A lower bound worked in full for 1,2-dioxetane (C₂H₄O₂), (4e, 4o)

The model geometry is C2v, with these bond lengths in Å: C1–C2 1.52; C1–O2, C2–O1 1.44; O1–O2 1.43; C1–H1, C1–H2, C2–H3, C2–H4 1.09. Angle: H1–C1–C2 117°. Dihedrals: H1–C1–C2–O1 −113°, O2–C1–C2–O1 0°. H is the Coulomb Hamiltonian of 4 electrons in the 4 natural orbitals of a ¹A₁ CASSCF/cc-pVDZ solution, with 14 inner orbitals (5 a₁, 2 a₂, 2 b₁, 5 b₂) kept full.

Orbitals (C2v labels; main atomic weights):
1 (a₁): σ(C1–C2); C 2p 80%, C 2s 16%
2 (a₁): σ(O1–O2); O 2p 96%
3 (b₂): σ*(O1–O2); O 2p 88%, O 2s 10%
4 (b₂): σ*(C1–C2); C 2p 68%, C 2s 28%

With E_pq = Σ_σ a†_pσ a_qσ, and leaving out the constant energy of the nuclei and inner orbitals, H = Σ h_pq E_pq + ½ Σ (pq|rs)(E_pq E_rs − δ_qr E_ps). The integrals below, rounded to whole millihartrees (mEh), define this finite model, whose lower bounds say nothing about the continuum. Those not related to them by permutation symmetry are zero.
h₁₁ = −1965, h₂₂ = −1908, h₃₃ = −1364, h₄₄ = −1072, h₁₂ = 52, h₃₄ = 46
(11|11) = 666, (22|22) = 644, (33|33) = 757, (44|44) = 713, (11|22) = 313, (11|33) = 310, (11|44) = 664, (22|33) = 683, (22|44) = 309, (33|44) = 306
(12|12) = 7, (13|13) = 3, (14|14) = 169, (23|23) = 234, (24|24) = 4, (34|34) = 4
(11|12) = 38, (11|34) = −19, (12|22) = −25, (12|33) = −28, (12|34) = −4, (12|44) = 38, (13|14) = −13, (13|23) = −20, (13|24) = −2, (14|23) = 25, (14|24) = 19, (22|34) = 28, (23|24) = 18, (33|34) = 34, (34|44) = −22

Enclose its lowest singlet energy E by a trial state and a certificate short enough to check.

Energy bounds are rounded outwards (lower ones down, upper ones up), and floors on eigenvalues and the certificate's constant are rounded down. Gaps come from the printed energies.

The determinant Φ with occupations |2200⟩ has E₀ = 2h₁₁ + 2h₂₂ + (11|11) + (22|22) + 4(11|22) − 2(12|12) = −5198. These orthogonal functions have its spin:
E₃₂²Φ/2, with coupling to Φ (23|23) = 234, lies −2h₂₂ + 2h₃₃ − (22|22) + (33|33) − 4(11|22) + 4(11|33) + 2(12|12) − 2(13|13) = 1197 above it
E₄₁²Φ/2, with coupling to Φ (14|14) = 169, lies −2h₁₁ + 2h₄₄ − (11|11) + (44|44) − 4(11|22) + 4(22|44) + 2(12|12) − 2(24|24) = 1823 above it
On Φ and these, H − E₀ has the lower triangle [0; 234, 1197; 169, 0, 1823]. The coefficients 1, −0.19, −0.09 give E ≤ −5198 − 61.362/1.0442 ≤ −5256.76. Full CI, which is numerically exact, gives E ≤ −5259.632, so the correlation energy E₀ − E is 61.632 mEh.

On 4 electrons, H is a sum over pairs of K = (h + h′)/3 + v, where h and h′ act on the pair's two electrons and v is their repulsion. A singlet has on average 3 singlet and 3 triplet pairs. Each costs at least K's lowest eigenvalue for its spin (the D condition). The normalized pair 11 has 2×(−1965)/3 + 666 = −644.0, and 12 has (−1965 − 1908)/3 + 313 ± 7. Here are K's blocks, as rounded lower triangles, each with a floor on its eigenvalues that was proved by exact elimination.
Singlet 11, 12, 22, 33, 34, 44: [−644.0; 78.3, −971.0; 7.0, −10.8, −628.0; 3.0, −28.3, 234.0, −152.3; −18.4, 23.0, 25.5, 69.8, −502.0; 169.0, 26.9, 4.0, 4.0, −9.4, −1.7] ≥ −991.7
Singlet 13, 14, 23, 24: [−796.7; −16.7, −179.3; −30.7, −6.0, −173.7; 21.0, 74.3, 61.3, −680.3] ≥ −804.9
Triplet 12, 34: [−985.0; −27.0, −510.0] ≥ −986.6
Triplet 13, 14, 23, 24: [−802.7; 9.3, −517.3; 9.3, −2.0, −641.7; −29.0, 36.3, 25.3, −688.3] ≥ −812.2
So E ≥ −3×991.7 − 3×986.6 = −5934.9, a gap of 1096% of the correlation energy.

Holes give the Q condition. The full shell has the Fock elements F₁₁ = −1965 + 666 + 2×313 − 7 + 2×310 − 3 + 2×664 − 169 = 1096, F₂₂ = −1908 + 644 + 2×313 − 7 + 2×683 − 234 + 2×309 − 4 = 1101, F₃₃ = −1364 + 757 + 2×310 − 3 + 2×683 − 234 + 2×306 − 4 = 1750, F₄₄ = −1072 + 713 + 2×664 − 169 + 2×309 − 4 + 2×306 − 4 = 2022, F₁₂ = 86 and F₃₄ = 71, and the energy tr(h + F) = −340. Its 4 holes have −F for h and the same repulsion, and form 3 singlet and 3 triplet pairs.
Singlet 11, 12, 22, 33, 34, 44: [−64.7; 13.2, −412.3; 7.0, −75.9, −90.0; 3.0, −28.3, 234.0, −409.7; −18.4, 23.0, 25.5, 14.6, −947.3; 169.0, 26.9, 4.0, 4.0, −64.6, −635.0] ≥ −963.0
Singlet 13, 14, 23, 24: [−635.7; −55.7, −206.3; −76.7, −6.0, −33.3; 21.0, 28.3, 22.3, −728.0] ≥ −738.2
Triplet 12, 34: [−426.3; −27.0, −955.3] ≥ −956.8
Triplet 13, 14, 23, 24: [−641.7; −29.7, −544.3; −36.7, −2.0, −501.3; −29.0, −9.7, −13.7, −736.0] ≥ −748.2
So E ≥ −340 − 3×963.0 − 3×956.8 = −6099.4, a gap of 1363%.

Subtracting squares first does better. Let γ_pq = ⟨E_pq⟩ and Γ_pq,rs = Σ_στ ⟨a†_pσ a†_qτ a_sτ a_rσ⟩ = Γ_qp,sr = Γ_rs,pq in a real state, so that ⟨H⟩ = Σ h_pq γ_pq + ½ Σ (pr|qs) Γ_pq,rs. ‖B‖² is ⟨B†B⟩ summed over any spin components, P†_pq = a†_p↑a†_q↓ + a†_q↑a†_p↓ (one term if p = q), and σ_pq = a†_p σ a_q with Pauli's matrices.
s₁ = ‖P†₁₁ + 0.17P†₁₂ + 0.1P†₄₄ − 0.03P†₃₄‖² = 1.0696 − 1.0289γ₁₁ − 0.0289γ₂₂ − 0.0009γ₃₃ − 0.0109γ₄₄ − 0.34γ₁₂ + 0.006γ₃₄ + 0.5Γ₁₁,₁₁ + 0.0289Γ₁₂,₁₂ + 0.0289Γ₁₂,₂₁ + 0.0009Γ₃₄,₃₄ + 0.0009Γ₃₄,₄₃ + 0.005Γ₄₄,₄₄ + 0.34Γ₁₁,₁₂ − 0.06Γ₁₁,₃₄ + 0.1Γ₁₁,₄₄ − 0.0102Γ₁₂,₃₄ − 0.0102Γ₁₂,₄₃ + 0.034Γ₁₂,₄₄ − 0.006Γ₃₄,₄₄
s₂ = ‖σ₄₄ − 0.39σ₁₂ + 0.33σ₂₂‖² = 0.783γ₂₂ + 3γ₄₄ − 0.3042Γ₁₂,₁₂ − 0.1521Γ₁₂,₂₁ − 0.3267Γ₂₂,₂₂ − 0.66Γ₂₄,₂₄ − 1.32Γ₂₄,₄₂ − 3Γ₄₄,₄₄ + 0.7722Γ₁₂,₂₂ + 0.78Γ₁₄,₂₄ + 1.56Γ₁₄,₄₂
s₃ = ‖P†₂₂ + 0.19P†₃₃ − 0.14P†₁₂‖² = 1.0753 − 0.0196γ₁₁ − 1.0196γ₂₂ − 0.0361γ₃₃ + 0.28γ₁₂ + 0.0196Γ₁₂,₁₂ + 0.0196Γ₁₂,₂₁ + 0.5Γ₂₂,₂₂ + 0.01805Γ₃₃,₃₃ − 0.28Γ₁₂,₂₂ − 0.0532Γ₁₂,₃₃ + 0.19Γ₂₂,₃₃
s₄ = ‖σ₂₂ − 0.86σ₁₂ − 0.66σ₄₄‖² = 5.2188γ₂₂ + 1.3068γ₄₄ − 1.4792Γ₁₂,₁₂ − 0.7396Γ₁₂,₂₁ − 3Γ₂₂,₂₂ + 1.32Γ₂₄,₂₄ + 2.64Γ₂₄,₄₂ − 1.3068Γ₄₄,₄₄ + 5.16Γ₁₂,₂₂ − 1.1352Γ₁₄,₂₄ − 2.2704Γ₁₄,₄₂
s₅ = ‖E₁₄ + 0.1E₄₁ + 0.08E₂₃ + 0.05E₃₂‖² = 0.01γ₁₁ + 0.0025γ₂₂ + 0.0064γ₃₃ + γ₄₄ + 1.01Γ₁₄,₄₁ + 0.0089Γ₂₃,₃₂ + 0.2Γ₁₁,₄₄ + 0.116Γ₁₂,₄₃ + 0.17Γ₁₃,₄₂ + 0.008Γ₂₂,₃₃
s₆ = ‖E₂₃ + 0.45E₂₄ + 0.19E₃₂ + 0.04E₄₁‖² = 0.0016γ₁₁ + 0.0361γ₂₂ + γ₃₃ + 0.2025γ₄₄ + 0.9γ₃₄ + 0.0016Γ₁₄,₄₁ + 1.0361Γ₂₃,₃₂ + 0.2025Γ₂₄,₄₂ + 0.08Γ₁₂,₄₃ + 0.036Γ₁₂,₄₄ + 0.0152Γ₁₃,₄₂ + 0.38Γ₂₂,₃₃ + 0.171Γ₂₂,₃₄ + 0.9Γ₂₃,₄₂
s₇ = ‖P†₁₁ + 0.61P†₂₂‖² = 1.3721 − γ₁₁ − 0.3721γ₂₂ + 0.5Γ₁₁,₁₁ + 0.18605Γ₂₂,₂₂ + 0.61Γ₁₁,₂₂
s₈ = ‖P†₁₂ − 0.17P†₁₁ + 0.03P†₃₄ + 0.02P†₄₄‖² = 2.0311 − 1.0289γ₁₁ − γ₂₂ − 0.0009γ₃₃ − 0.0013γ₄₄ + 0.34γ₁₂ − 0.0012γ₃₄ + 0.01445Γ₁₁,₁₁ + Γ₁₂,₁₂ + Γ₁₂,₂₁ + 0.0009Γ₃₄,₃₄ + 0.0009Γ₃₄,₄₃ + 0.0002Γ₄₄,₄₄ − 0.34Γ₁₁,₁₂ − 0.0102Γ₁₁,₃₄ − 0.0034Γ₁₁,₄₄ + 0.06Γ₁₂,₃₄ + 0.06Γ₁₂,₄₃ + 0.04Γ₁₂,₄₄ + 0.0012Γ₃₄,₄₄

In ⟨H⟩ − 306s₁ − 42.7s₂ − 446.9s₃ − 13.8s₄ − 330s₅ − 144s₆ − 10.3s₇ − 10s₈, these coefficients change:
constant: −1.0696×306 − 1.0753×446.9 − 1.3721×10.3 − 2.0311×10 ≥ −842.3
γ₁₁: −1965 + 1.0289×306 + 0.0196×446.9 − 0.01×330 − 0.0016×144 + 10.3 + 1.0289×10 ≈ −1624.34
γ₂₂: −1908 + 0.0289×306 − 0.783×42.7 + 1.0196×446.9 − 5.2188×13.8 − 0.0025×330 − 0.0361×144 + 0.3721×10.3 + 10 ≈ −1541.14
γ₃₃: −1364 + 0.0009×306 + 0.0361×446.9 − 0.0064×330 − 144 + 0.0009×10 ≈ −1493.69
γ₄₄: −1072 + 0.0109×306 − 3×42.7 − 1.3068×13.8 − 330 − 0.2025×144 + 0.0013×10 ≈ −1573.95
γ₁₂: 104 + 0.34×306 − 0.28×446.9 − 0.34×10 ≈ 79.51
γ₃₄: 92 − 0.006×306 − 0.9×144 + 0.0012×10 ≈ −39.42
Γ₁₁,₁₁: 333 − 0.5×306 − 0.5×10.3 − 0.01445×10 ≈ 174.71
Γ₁₂,₁₂: 313 − 0.0289×306 + 0.3042×42.7 − 0.0196×446.9 + 1.4792×13.8 − 10 ≈ 318.8
Γ₁₂,₂₁: 7 − 0.0289×306 + 0.1521×42.7 − 0.0196×446.9 + 0.7396×13.8 − 10 ≈ −3.9
Γ₁₄,₄₁: 169 − 1.01×330 − 0.0016×144 ≈ −164.53
Γ₂₂,₂₂: 322 + 0.3267×42.7 − 0.5×446.9 + 3×13.8 − 0.18605×10.3 ≈ 151.98
Γ₂₃,₃₂: 234 − 0.0089×330 − 1.0361×144 ≈ 81.86
Γ₂₄,₂₄: 309 + 0.66×42.7 − 1.32×13.8 ≈ 318.97
Γ₂₄,₄₂: 4 + 1.32×42.7 − 2.64×13.8 − 0.2025×144 ≈ −5.23
Γ₃₃,₃₃: 378.5 − 0.01805×446.9 ≈ 370.43
Γ₃₄,₃₄: 306 − 0.0009×306 − 0.0009×10 ≈ 305.72
Γ₃₄,₄₃: 4 − 0.0009×306 − 0.0009×10 ≈ 3.72
Γ₄₄,₄₄: 356.5 − 0.005×306 + 3×42.7 + 1.3068×13.8 − 0.0002×10 ≈ 501.1
Γ₁₁,₁₂: 76 − 0.34×306 + 0.34×10 = −24.64
Γ₁₁,₂₂: 7 − 0.61×10.3 ≈ 0.72
Γ₁₁,₃₄: −26 + 0.06×306 + 0.0102×10 ≈ −7.54
Γ₁₁,₄₄: 169 − 0.1×306 − 0.2×330 + 0.0034×10 ≈ 72.43
Γ₁₂,₂₂: −50 − 0.7722×42.7 + 0.28×446.9 − 5.16×13.8 ≈ −29.05
Γ₁₂,₃₃: −40 + 0.0532×446.9 ≈ −16.22
Γ₁₂,₃₄: −4 + 0.0102×306 − 0.06×10 ≈ −1.48
Γ₁₂,₄₃: 50 + 0.0102×306 − 0.116×330 − 0.08×144 − 0.06×10 ≈ 2.72
Γ₁₂,₄₄: 38 − 0.034×306 − 0.036×144 − 0.04×10 ≈ 22.01
Γ₁₃,₄₂: 50 − 0.17×330 − 0.0152×144 ≈ −8.29
Γ₁₄,₂₄: 76 − 0.78×42.7 + 1.1352×13.8 ≈ 58.36
Γ₁₄,₄₂: 38 − 1.56×42.7 + 2.2704×13.8 ≈ 2.72
Γ₂₂,₃₃: 234 − 0.19×446.9 − 0.008×330 − 0.38×144 ≈ 91.73
Γ₂₂,₃₄: 36 − 0.171×144 ≈ 11.38
Γ₂₃,₄₂: 36 − 0.9×144 = −93.6
Γ₃₄,₄₄: −44 + 0.006×306 − 0.0012×10 ≈ −42.18
Sharing each, unrounded, among its equal moments gives new integrals, and a new K.
Singlet 11, 12, 22, 33, 34, 44: [−733.48; 1.32, −740.26; 0.72, −1.80, −723.46; 3.00, −11.47, 91.73, −254.93; −5.33, 0.62, 8.04, 38.79, −713.12; 72.43, 15.56, 4.00, 4.00, −39.12, −47.09] ≥ −741.25
Singlet 13, 14, 23, 24: [−726.34; −38.57, −566.63; −34.75, −6.00, −246.75; −8.14, 43.79, −25.37, −724.62] ≥ −737.70
Triplet 12, 34: [−732.46; −2.10, −720.55] ≥ −732.82
Triplet 13, 14, 23, 24: [−732.34; −12.57, −237.56; 5.25, −2.00, −410.48; 0.14, 41.07, 68.23, −714.17] ≥ −732.76
So E ≥ −842.3 − 3×741.25 − 3×732.82 = −5264.51, a gap of 7.9%, and with the short trial state −5264.51 ≤ E ≤ −5256.76.

What each square buys, with the weights optimized afresh each time:
square | E ≥ with those up to it | E ≥ with all but it
s₁ | −5486 | −5404.7
s₂ | −5451.4 | −5277.1
s₃ | −5342.9 | −5429.5
s₄ | −5307.5 | −5326.3
s₅ | −5289.9 | −5284.0
s₆ | −5277.1 | −5276.4
s₇ | −5269.6 | −5275.0
s₈ | −5263.6 | −5269.6

A semidefinite program over all squares of aa, a†a† and a†a (DQG) certifies −5259.707 (a gap of 0.12%, in 0.03 s). Adding T1 and T2′, the sums of two squares of cubic operators whose three-electron terms cancel, gives −5259.633 (within 0.002 mEh).